A moment bootstrap for the spinless t–V model on the triangular lattice at n = 1/2

Spinless fermions move on an infinite two-dimensional lattice. The bond vectors, in the lattice basis, are (1,0), (0,1), (1,1). Each site has six bonds.

  H = Σ_bonds [−t T_ij + V q_i q_j],

with T_ij = c†_i c_j + h.c. and q_i = n_i − ½. Here t = 1 and V = 0.5. There are n = 1/2 fermions per site, and e is the ground-state energy per site. Which families of operators raise the lower bound on e most?

Bounds on e are rounded outwards (lower ones down, upper ones up), and a tiny safety margin can shift even round values. Gaps and percentages come from the rounded bounds.

For any operators O_a, the matrix ⟨O_a† O_b⟩ is positive semidefinite. The expectation values (moments) of a ground state averaged over the symmetries of H obey this. So the least energy of all symmetric moments that do, and that have the given density, is a lower bound, which a sum of squares certifies. Sites are named by position, so 10 is the site at (1,0). The equation of motion
  [c(11), H] = −[c(00) + c(01) + c(10) + c(12) + c(21) + c(22)] + 0.5 [q(00) + q(01) + q(10) + q(12) + q(21) + q(22)] c(11)
suggests which O to try.

Positive density matrices on single bonds, kept throughout, give e ≥ −3.3751. At that optimum the amplitudes g = ⟨c†_i c_j⟩ around a site have Σg² = 6 × 0.500² ≈ 1.500, above Pauli's limit ⟨n⟩(1 − ⟨n⟩) = 0.500 × 0.500 ≈ 0.250. Operators are taken from windows: those of radius 0 to 3, counted in bonds, around the sites 00 01 hold 2, 10, 24 and 44 sites. Taking as O every c_i and c†_i in the largest window gives −1.3909. With windows of radius 0, 1, 2 and 3 this bound is −3.3751, −1.4665, −1.4095 and −1.3909.

Upper bounds come from trial states. Uncorrelated sites, filled at random, have energy 0. A Hartree–Fock state with about equal densities on all sites gives e ≤ −1.0288. Separate strips holding 8/9 of the bonds, in matrix-product states of bond dimension 50, give e ≤ −0.9397. A gap is the distance from a lower bound to −1.0288, relative to the energy 1.0288 gained over the uncorrelated sites.

Each round now tries every remaining family and keeps the best. One-site operators fill the window of radius 3, and the others that of radius 2, which has 55 bonds. Here a pair i, j is a bond; a triple i, j, k is any three connected sites; l is two bonds from i. Adjoints are included. The 7-site ρ is the density matrix of the sites 00 01 10 11 12 21 22. A ground state also has ⟨[H, O]⟩ = 0, which is tried for number-conserving O of low degree whose equation needs no new moments. Trials above a size limit were skipped. Each entry is the rise of the rounded lower bound, in percent of the distance 0.3621 from −1.3909 to the upper bound, and 0 stands for anything under 0.05.
family | new moments at first | round 1 | round 2 | round 3 | round 4
{n_i, c†_i c_j} | 127 | 72.9 | 0.3 | 0.3 | kept
c_i c_j | 41 | 65.0 | 0 | 0 | 0
q_i c_j | 192 | 87.5 | kept | kept | kept
q_i q_j | 40 | 69.0 | 0 | 0 | 0
c_i c_j c_k | 356 | 69.0 | 0 | 0 | 0
c†_i c_l | 185 | 0 | 0 | 0 | not tried
c_i c_l | 98 | 0 | 0 | 0 | 0
q_i c_l | 433 | 49.0 | not tried | not tried | not tried
7-site ρ | 190 | 77.9 | 0.4 | kept | kept
⟨[H, O]⟩ = 0 | 0 | no equations | no equations | no equations | 0.1
Most of what 7-site ρ offered in round 1 is also supplied by q_i c_j. Most of what {n_i, c†_i c_j} offered in round 1 is also supplied by q_i c_j.

In the ladder each row adds to those above it. The last columns are some uncertified means at one optimum. Sums and limits use their unrounded values.
added | moments | largest matrix | seconds for this solve alone | lower bound | gap | T_ij | q_i q_j | Σg² | Pauli's limit
bonds only | 3 | 2 | <0.1 | −3.3751 | 228% | 1.000 | −0.250 | 1.500 | 0.250
c_i | 21 | 44 | <0.1 | −1.3909 | 35% | 0.339 | −0.250 | 0.172 | 0.250
q_i c_j | 213 | 154 | 1 | −1.0739 | 4.4% | 0.335 | −0.046 | 0.168 | 0.250
7-site ρ | 379 | 154 | 2 | −1.0723 | 4.2% | 0.335 | −0.045 | 0.168 | 0.250
{n_i, c†_i c_j} | 491 | 155 | 2 | −1.0712 | 4.1% | 0.335 | −0.043 | 0.169 | 0.250
⟨[H, O]⟩ = 0 | 491 | 155 | 2 | −1.0707 | 4.1% | 0.336 | −0.042 | 0.169 | 0.250
all the others at once | 2189 | 368 | 49 | −1.0672 | 3.7% | 0.336 | −0.039 | 0.170 | 0.250

From the bound −1.0707 after round 4, leaving out c_i costs 0.0873; q_i c_j costs 0.0322; 7-site ρ costs 0.0020; {n_i, c†_i c_j} costs 0.0016; ⟨[H, O]⟩ = 0 costs 0.0005.

The gap 0.0384 of the best bound splits among the terms of H by the difference of their uncertified means:
term | coefficient per site | mean in the bound | in the best trial state | part of the gap
T_ij | −3 | 0.3364 | 0.3294 | 0.021
q_i q_j | 1.5 | −0.0387 | −0.0271 | 0.017

Result: −1.0672 ≤ e ≤ −1.0288, a gap of 3.7%.